17 free fermions in a dodecomino

· A · · ·
B C D E F
G H I J ·
· K · L ·

A to L are unit squares. Spinless fermions fill the lowest 17 levels λₙ of the continuum −∇² in their union, which has hard walls. Bound each level and the total energy. Which level is sin πx sin πy?

Bounds are rounded outwards (lower ones down, upper ones up). Gaps and percentages come from the printed bounds.

With area 12, the Li–Yau bound on the sum is 2π×17²/12 ≥ 151.3. Cutting the region into rectangles, and freeing each side that isn't entirely wall, lowers every level. A rectangle's levels are π² times the sum of (half-waves/length)² along x and y:

piece | size | hard on | levels/π²
A | 1×1 | left, right, top | 1 + (1/2)² = 5/4; too high: 1 + (3/2)² = 13/4
BCGH | 2×2 | left | (1/4)² + 0 = 1/16; (1/4)² + (1/2)² = 5/16; (3/4)² + 0 = 9/16; (3/4)² + (1/2)² = 13/16; (1/4)² + 1 = 17/16; (3/4)² + 1 = 25/16; (5/4)² + 0 = 25/16; too high: (5/4)² + (1/2)² = 29/16
DEIJ | 2×2 | top | 0 + (1/4)² = 1/16; (1/2)² + (1/4)² = 5/16; 0 + (3/4)² = 9/16; (1/2)² + (3/4)² = 13/16; 1 + (1/4)² = 17/16; 0 + (5/4)² = 25/16; 1 + (3/4)² = 25/16; too high: (1/2)² + (5/4)² = 29/16
F | 1×1 | right, bottom, top | (1/2)² + 1 = 5/4; too high: (3/2)² + 1 = 13/4
K, L | 1×1 | left, right, bottom | 1 + (1/2)² = 5/4; too high: 1 + (3/2)² = 13/4

Hard partitions raise every level:

piece | size | levels/π²
A, F, K, L | 1×1 | 1 + 1 = 2; too high: 1 + 2² = 5
BCDEGHIJ | 4×2 | (1/4)² + (1/2)² = 5/16; (1/2)² + (1/2)² = 1/2; (3/4)² + (1/2)² = 13/16; (1/4)² + 1 = 17/16; (1/2)² + 1 = 5/4; 1 + (1/2)² = 5/4; (3/4)² + 1 = 25/16; (5/4)² + (1/2)² = 29/16; 1 + 1 = 2; (1/4)² + (3/2)² = 37/16; (1/2)² + (3/2)² = 5/2; (3/2)² + (1/2)² = 5/2; (5/4)² + 1 = 41/16; too high: (3/4)² + (3/2)² = 45/16

Crouzeix–Raviart levels μₙ on triangles of diameter at most h give 1/λₙ ≤ 1/μₙ + (0.1893h)² (Liu). This proves λ₁₉ ≥ 27.6, which lets the Lehmann–Goerisch method turn 18 piecewise polynomial Ritz functions into lower bounds. Level by level, there are four lower bounds and two upper ones:

n | ≥ cut | ≥ enclosing 5×4 box | ≥ Liu | ≥ Lehmann | ≤ Ritz | ≤ partitioned
1 | 0.61 | 1.01 | 2.64 | 2.6791 | 2.6792 | 3.09
2 | 0.61 | 2.19 | 4.44 | 4.4905 | 4.4906 | 4.94
3 | 3.08 | 2.86 | 7.37 | 7.4582 | 7.4584 | 8.02
4 | 3.08 | 4.04 | 7.92 | 8.0812 | 8.0814 | 10.49
5 | 5.55 | 4.16 | 9.91 | 10.0636 | 10.0638 | 12.34
6 | 5.55 | 5.94 | 10.62 | 10.7658 | 10.7660 | 12.34
7 | 8.01 | 6.02 | 12.94 | 13.1553 | 13.1555 | 15.43
8 | 8.01 | 6.93 | 13.27 | 13.4889 | 13.4890 | 17.89
9 | 10.48 | 7.13 | 14.56 | 14.7841 | 14.7843 | 19.74
10 | 10.48 | 8.78 | 14.83 | 15.0480 | 15.0481 | 19.74
11 | 12.33 | 9.10 | 16.54 | 16.8191 | 16.8193 | 19.74
12 | 12.33 | 10.26 | 17.70 | 17.9986 | 17.9989 | 19.74
13 | 12.33 | 10.48 | 19.35 | 19.7391 | 19.7393 | 19.74
14 | 12.33 | 11.44 | 20.91 | 21.3440 | 21.3444 | 22.83
15 | 15.42 | 11.86 | 22.51 | 23.0117 | 23.0137 | 24.68
16 | 15.42 | 12.33 | 22.90 | 23.4347 | 23.4376 | 24.68
17 | 15.42 | 13.42 | 23.59 | 24.1647 | 24.1681 | 25.30

Below, bracketing sums the cut and partitioned columns, and the finer Liu row and the last row sum theirs. The other rows are separate runs. Rows with a polynomial degree use Lehmann–Goerisch and Ritz, on meshes that are plain or graded towards the re-entrant corners. Liu's totals are compared with the last upper bound.

method | size | total ≥ | total ≤ | gap/upper | time
bracketing | 6 and 5 pieces | 151 | 281 | 46% | –
Liu, h = 0.50 | 268 edges | 193.6 | – | 21% | 40 ms
Liu, h = 0.13 | 4528 edges | 242.0 | – | 1.8% | 0.5 s
degree 2 | 77 functions | no bound, as Ritz value 18 is 31.06 | 275.7 | – | 8 ms
degree 3 | 187 functions | 235 | 249 | 5.6% | 30 ms
degree 3, graded | 799 functions | 243.6 | 247.3 | 1.5% | 80 ms
degree 5, graded | 4031 functions | 246.526 | 246.538 | 0.0049% | 0.4 s

The function sin πx sin πy vanishes on every grid line, so 2π² = 19.739… is an exact level. Only the enclosure of λ₁₃ contains it, so it is that level, and simple. It has 12 nodal domains, where Courant's theorem allows 13.